A Bose mixture of 3 + 3 particles with masses 1 and 5

In the 3D continuum (ħ = 1), 3 bosons A of mass 1 and 3 bosons B of mass 5 attract through −g/r, with g = 1 for AA, 1 for BB and 4 for AB. Bound the lowest energy E at zero total momentum.

Final and intermediate bounds are rounded outwards (lower ones down, upper ones up). Gaps come from the printed bounds.

1. Sharing the kinetic energy. Give like pairs k = (pᵢ − pⱼ)/2, and unlike ones, with i in A, k = xpᵢ − ypⱼ, where x + y = 1. Each k is conjugate to its pair's separation, so if the kinetic energy is Σ ak², H is a sum of hydrogen atoms, each at least −g²/(4a). Let S and S′ be each species' sum of p², and ±Q its total momentum. Then Σ k² is (3S − Q²)/4 over AA, (3S′ − Q²)/4 over BB, and 3x²S + 3y²S′ + 2xyQ² over AB. Matching the kinetic energy fixes the three a. The best x below comes from a scan.
x = 5/6: (1/9)(3S − Q²)/4 + (1/9)(3S′ − Q²)/4 + 0.2(25S/12 + S′/12 + 5Q²/18) = S/2 + S′/10,
so E ≥ −(3·1²/(1/9) + 3·1²/(1/9) + 9·4²/0.2)/4 = −193.5.
x = 0.8: (58/375)(3S − Q²)/4 + (38/375)(3S′ − Q²)/4 + 0.2(1.92S + 0.12S′ + 0.32Q²) = S/2 + S′/10,
so E ≥ −(3·1²/(58/375) + 3·1²/(38/375) + 9·4²/0.2)/4 ≥ −192.3.

2. Local energy. For ψ > 0, E is at least the least Hψ/ψ (Barta). Take a product of e^(−cr) over pairs, with c = μg and μ the reduced mass. Every 1/r cancels, each pair leaves −c²/(2μ), and each angle leaves −w cos θ, with w the product of the corner's two c over its mass. Maximize each triangle's three angles together. With unit vectors eᵢ along the opposite sides, taken round the triangle, Σ wᵢ cos θᵢ = w₁w₂w₃(Σ 1/wᵢ² − |Σ eᵢ/wᵢ|²)/2. Drop the square, unless one 1/w outweighs the other two: then the maximum is on a line, the two larger w less the smallest. Here c = 1/2 for AA, 5/2 for BB and 10/3 for AB, and the pairs leave −3·(1/4) − 3·(5/4) − 9·(20/3) = −129/2.
One triangle AAA: w = 1/4, 1/4, 1/4 give at most 3·(1/4)/2 = 0.375
Nine triangles AAB: w = 5/3, 5/3, 20/9 give at most ((20/9)·(5/3)/(5/3) + (20/9)·(5/3)/(5/3) + (5/3)·(5/3)/(20/9))/2 ≤ 2.848
Nine triangles ABB: w = 100/9, 5/3, 5/3 give at most ((100/9)·(5/3)/(5/3) + (100/9)·(5/3)/(5/3) + (5/3)·(5/3)/(100/9))/2 ≤ 11.24
One triangle BBB: w = 5/4, 5/4, 5/4 give at most 3·(5/4)/2 = 1.875
So E ≥ −129/2 − 0.375 − 9·2.848 − 9·11.24 − 1.875 ≥ −193.6.

3. Product states. Any state bounds E from above, by −V²/(4T) after the best dilation, where V is its attraction and T its kinetic energy less the centre of mass's. N particles of mass m add N(1/m − 1/18)⟨p²⟩/2 to T. Clouds from e^(−ar) and e^(−br) have ⟨1/r₁₂⟩ = ab(a² + 3ab + b²)/(a + b)³, which is 5a/8 at a = b. For e^(−ar²/2) and e^(−br²/2) it's 2√(ab/(π(a + b))). T is 17/12 of an A's ⟨p²⟩ plus 13/60 of a B's.
With A in e^(−7r) and B in e^(−13r), T = (17/12)·49 + (13/60)·169 = 3181/30 and V = 3·5·7/8 + 3·5·13/8 + 36·7·13·(7² + 3·7·13 + 13²)/20³ ≥ 238.56. So E ≤ −238.56²/(4·(3181/30)) ≤ −134.1.
With A in e^(−r²/2) and B in e^(−3r²/2), T = 1.5·(17/12 + (13/60)·3) = 3.1 and V = (2/√π)(3·√(1/2) + 3·√(3/2) + 36·√(3/4)) ≥ 41.718. So E ≤ −41.718²/(4·3.1) ≤ −140.3.

Result: −192.3 ≤ E ≤ −140.3. Relative to the trial state's total binding, 140.3, the gaps are 37.9% (shared kinetic energy at x = 5/6), 37.1% (shared kinetic energy at x = 0.8) and 38.0% (local energy). Alone, each species' energy is at least −N²(N − 1)mg²/16 (Hall–Post), or −9/8 − 45/8 in all, so mixing gains at least 133.5.

Second case. 3 bosons A of mass 1 and 3 bosons B of mass 5 attract through −g/r, with g = 1 for AA, 3 for BB and 1 for AB.

1. Sharing the kinetic energy.
x = 5/6: (1/9)(3S − Q²)/4 + (1/9)(3S′ − Q²)/4 + 0.2(25S/12 + S′/12 + 5Q²/18) = S/2 + S′/10,
so E ≥ −(3·1²/(1/9) + 3·3²/(1/9) + 9·1²/0.2)/4 = −78.75.
x = 0.85: (133/1500)(3S − Q²)/4 + (173/1500)(3S′ − Q²)/4 + 0.2(2.1675S + 0.0675S′ + 0.255Q²) = S/2 + S′/10,
so E ≥ −(3·1²/(133/1500) + 3·3²/(173/1500) + 9·1²/0.2)/4 ≥ −78.24.

2. Local energy. Here c = 1/2 for AA, 15/2 for BB and 5/6 for AB, and the pairs leave −3·(1/4) − 3·(45/4) − 9·(5/12) = −153/4.
One triangle AAA: w = 1/4, 1/4, 1/4 give at most 3·(1/4)/2 = 0.375
Nine triangles AAB: w = 5/12, 5/12, 5/36 give at most 5/12 + 5/12 − 5/36 ≤ 0.6945
Nine triangles ABB: w = 25/36, 5/4, 5/4 give at most ((5/4)·(5/4)/(25/36) + (5/4)·(25/36)/(5/4) + (5/4)·(25/36)/(5/4))/2 ≤ 1.820
One triangle BBB: w = 45/4, 45/4, 45/4 give at most 3·(45/4)/2 ≤ 16.88
So E ≥ −153/4 − 0.375 − 9·0.6945 − 9·1.820 − 16.88 ≥ −78.14.

3. Product states. T is 17/12 of an A's ⟨p²⟩ plus 13/60 of a B's.
With A in e^(−r) and B in e^(−4r), T = 17/12 + (13/60)·16 = 293/60 and V = 3·5·1/8 + 9·5·4/8 + 9·4·(1² + 3·4 + 4²)/5³ = 32.727. So E ≤ −32.727²/(4·(293/60)) ≤ −54.83.
With A in e^(−r²/2) and B in e^(−17r²/2), T = 1.5·(17/12 + (13/60)·17) = 7.65 and V = (2/√π)(3·√(1/2) + 9·√(17/2) + 9·√(17/18)) ≥ 41.870. So E ≤ −41.870²/(4·7.65) ≤ −57.29.

Result: −78.14 ≤ E ≤ −57.29. Relative to the trial state's total binding, 57.29, the gaps are 37.5% (shared kinetic energy at x = 5/6), 36.6% (shared kinetic energy at x = 0.85) and 36.4% (local energy). Alone, each species' energy is at least −N²(N − 1)mg²/16 (Hall–Post), or −9/8 − 405/8 in all, so mixing gains at least 5.54.

Third case. 3 bosons A of mass 1 and 3 bosons B of mass 5 attract through −g/r, with g = 2 for AA, 3 for BB and 4 for AB.

1. Sharing the kinetic energy.
x = 5/6: (1/9)(3S − Q²)/4 + (1/9)(3S′ − Q²)/4 + 0.2(25S/12 + S′/12 + 5Q²/18) = S/2 + S′/10,
so E ≥ −(3·2²/(1/9) + 3·3²/(1/9) + 9·4²/0.2)/4 = −1071/4 ≥ −267.8.
x = 0.8: (58/375)(3S − Q²)/4 + (38/375)(3S′ − Q²)/4 + 0.2(1.92S + 0.12S′ + 0.32Q²) = S/2 + S′/10,
so E ≥ −(3·2²/(58/375) + 3·3²/(38/375) + 9·4²/0.2)/4 ≥ −266.1.

2. Local energy. Here c = 1 for AA, 15/2 for BB and 10/3 for AB, and the pairs leave −3 − 3·(45/4) − 9·(20/3) = −387/4.
One triangle AAA: w = 1, 1, 1 give at most 3·1/2 = 1.5
Nine triangles AAB: w = 10/3, 10/3, 20/9 give at most ((10/3)·(10/3)/(20/9) + (10/3)·(20/9)/(10/3) + (10/3)·(20/9)/(10/3))/2 ≤ 4.723
Nine triangles ABB: w = 100/9, 5, 5 give at most ((100/9)·5/5 + (100/9)·5/5 + 5·5/(100/9))/2 ≤ 12.24
One triangle BBB: w = 45/4, 45/4, 45/4 give at most 3·(45/4)/2 ≤ 16.88
So E ≥ −387/4 − 1.5 − 9·4.723 − 9·12.24 − 16.88 ≥ −267.8.

3. Product states. T is 17/12 of an A's ⟨p²⟩ plus 13/60 of a B's.
With A in e^(−5r) and B in e^(−11r), T = (17/12)·25 + (13/60)·121 = 1849/30 and V = 6·5·5/8 + 9·5·11/8 + 36·5·11·(5² + 3·5·11 + 11²)/16³ ≥ 230.96. So E ≤ −230.96²/(4·(1849/30)) ≤ −216.3.
With A in e^(−r²/2) and B in e^(−2r²), T = 1.5·(17/12 + (13/60)·4) = 3.425 and V = (2/√π)(6·√(1/2) + 9·√2 + 36·√0.8) ≥ 55.482. So E ≤ −55.482²/(4·3.425) ≤ −224.6.

Result: −266.1 ≤ E ≤ −224.6. Relative to the trial state's total binding, 224.6, the gaps are 19.2% (shared kinetic energy at x = 5/6), 18.5% (shared kinetic energy at x = 0.8) and 19.2% (local energy). Alone, each species' energy is at least −N²(N − 1)mg²/16 (Hall–Post), or −9/2 − 405/8 in all, so mixing gains at least 169.4.